Quantum bond vibrations in a C₂₆H₁₄²⁺ skeleton with seven six-membered rings

In a Su–Schrieffer–Heeger model without Coulomb terms, 24 π electrons in all, each of spin ½, move on 26 carbon atoms, bonded along 1–2–3–4–5–6–7–8–9–10–11–12–13–14–15–16–17–18–19–20–21–22–1, 3–8, 7–12, 9–22, 10–19, 11–16, 13–26–25–24–23–14. The one-electron matrix h has −t on each of the 32 bonds, and each t is the coordinate of its own untruncated oscillator, with the potential (t − 1)²/κ and the quantum ω. In units of an unstrained bond's hopping, κ = 0.6 and ω = 0.1. Enclose the ground energy E, counted from the free oscillators' zero-point energy.

Bounds are rounded outwards (lower ones down, upper ones up), and both terms of a bond's energy are rounded so as to lower it. The tables' gaps come from the printed numbers.

At t = 1, det(x + h) = (x − 1)(x + 1)(x²⁴ − 31x²² + 415x²⁰ − 3163x¹⁸ + 15232x¹⁶ − 48617x¹⁴ + 104889x¹² − 153019x¹⁰ + 148323x⁸ − 91792x⁶ + 33622x⁴ − 6264x² + 400). The occupied Hückel levels are −2.662, −2.297, −2.145, −1.872, −1.630, −1.526, −1.300, −1.198, −1.077, −1.000, −0.802, −0.700, which before rounding give −36.421. A Lewis structure that doubles 1–22, 2–3, 4–5, 6–7, 8–9, 10–19, 11–12, 13–26, 14–23, 15–16, 17–18, 20–21, at t = 1.6, gives E ≤ −12·2.6 = −31.2.

At any geometry the electrons' energy is at least −tr|X| − 2μ, with X = h − μ, and tr|X| ≤ tr(A + XA⁻¹X)/2 for every matrix A > 0. That is quadratic in the t's, so H lies above a set of softened harmonic oscillators. For μ = 0 and a diagonal A, each atom adds −A/2. A bond gains −ct², with c the mean of 1/A on its two atoms, and its ground energy is −c/(1 − κc) + (ω/2)(√(1 − κc) − 1).
A = 2.2, as in McClelland's bound, gives E ≥ −26·1.1 − 32(0.625 + 0.0074) = −48.8368. Better, take A = 2 on the 14 atoms with two bonds and 2.4 on the twelve atoms with three bonds:
eight bonds of type 2–2: c = 1/2, 1 − κc = 7/10, energy −0.7143 − 0.0082
twelve bonds of type 2–3: c = 11/24, 1 − κc = 29/40, energy −0.6322 − 0.0075
twelve bonds of type 3–3: c = 5/12, 1 − κc = 3/4, energy −0.5556 − 0.0067
So E ≥ −(14·2 + 12·2.4)/2 − 8·0.7225 − 12·0.6397 − 12·0.5623 = −48.604.

From above, relaxing the bonds to t = 1 + κp, with p the bond order, moves the levels to −3.52, −3.07, −2.87, −2.54, −2.18, −2.07, −1.77, −1.62, −1.43, −1.35, −1.11, −1.00, at an elastic cost of 6.340. From the unrounded levels, that determinant gives E ≤ −42.749, and mixing in states with one phonon and one electron–hole pair gives E ≤ −42.851 (60 ms). The unrounded levels' HOMO–LUMO gap goes from 0.352 to 0.552. The tables give upper minus lower bound relative to the upper bound's gain over Hückel, here 6.430. The choice A = |X|, with μ at the Fermi level, makes the inequality exact at one geometry. At the relaxed one its diagonal is 1.81, 1.79, 2.14, 1.77, 1.88, 1.78, 2.11, 2.09, 2.09, 2.09, 2.09, 2.04, 2.11, 2.16, 1.69, 2.15, 1.79, 1.80, 2.12, 1.81, 1.81, 2.12, 1.78, 1.87, 1.85, 1.81. The first two rows are worked above, and each later bound is a separate certificate with a full matrix A.
A | E ≥ | gap
a number | −48.8368 | 93%
by number of bonds | −48.604 | 89%
|X| with every t ≈ 1.34 | −43.579 | 11%
|X| at the relaxed geometry | −43.274 | 6.6%
optimized (70 ms) | −43.227 | 5.8%

At the relaxed geometry the comparison potential touches the true one and is convex, so for classical nuclei that geometry is the global minimum (to 10⁻⁶ in energy). The optimized A leaves frequencies of 0.56 to 0.85 times ω. Against the determinant it loses 0.478, 6.1% of that in the potential's minimum and 93.9% in zero-point energy, while the phonon admixture gains 0.102. Uncertified:
bonds | Hückel p | relaxed t | mean t in the lower bound
1–2 | 0.69 | 1.42 | 1.42
1–22 | 0.58 | 1.35 | 1.33
2–3, 9–10 | 0.54 | 1.32 | 1.31
3–4 | 0.54 | 1.33 | 1.33
3–8 | 0.53 | 1.32 | 1.32
4–5 | 0.66 | 1.39 | 1.39
5–6 | 0.68 | 1.41 | 1.40
6–7 | 0.53 | 1.31 | 1.32
7–8 | 0.52 | 1.31 | 1.31
7–12 | 0.53 | 1.33 | 1.31
8–9 | 0.53 | 1.32 | 1.31
9–22 | 0.51 | 1.31 | 1.31
10–11 | 0.54 | 1.32 | 1.32
10–19 | 0.49 | 1.29 | 1.30
11–12 | 0.52 | 1.32 | 1.32
11–16 | 0.51 | 1.31 | 1.30
12–13 | 0.44 | 1.24 | 1.26
13–14 | 0.52 | 1.31 | 1.30
13–26 | 0.62 | 1.38 | 1.37
14–15 | 0.55 | 1.33 | 1.33
14–23, 16–17 | 0.56 | 1.34 | 1.33
15–16 | 0.54 | 1.32 | 1.33
17–18 | 0.66 | 1.40 | 1.41
18–19 | 0.59 | 1.36 | 1.34
19–20, 21–22 | 0.50 | 1.28 | 1.29
20–21 | 0.77 | 1.48 | 1.46
23–24 | 0.66 | 1.41 | 1.41
24–25 | 0.65 | 1.39 | 1.38
25–26 | 0.64 | 1.38 | 1.39

one change | range of relaxed t | E ≥, relaxed A | E ≥, optimized A | E ≤ | gap
ω = 0.03 | as above | −42.907 | −42.900 | −42.782 | 1.9%
ω = 0.3 | as above | −44.322 | −44.057 | −43.017 | 16%
ω = 0.5 | as above | −45.371 | −44.800 | −43.152 | 24%
ω = 1 | as above | −47.992 | −46.472 | −43.414 | 44%
κ = 0.1 | 1.04 to 1.08 | −37.571 | −37.569 | −37.496 | 6.8%
κ = 0.2 | 1.09 to 1.16 | −38.717 | −38.709 | −38.569 | 6.5%
κ = 0.3 | 1.13 to 1.24 | −39.859 | −39.844 | −39.641 | 6.3%
κ = 1.2 | 1.46 to 2.00 | unstable | −49.958 | −49.261 | 5.4%
κ = 1.5 | 1.55 to 2.27 | unstable | −53.338 | −52.465 | 5.4%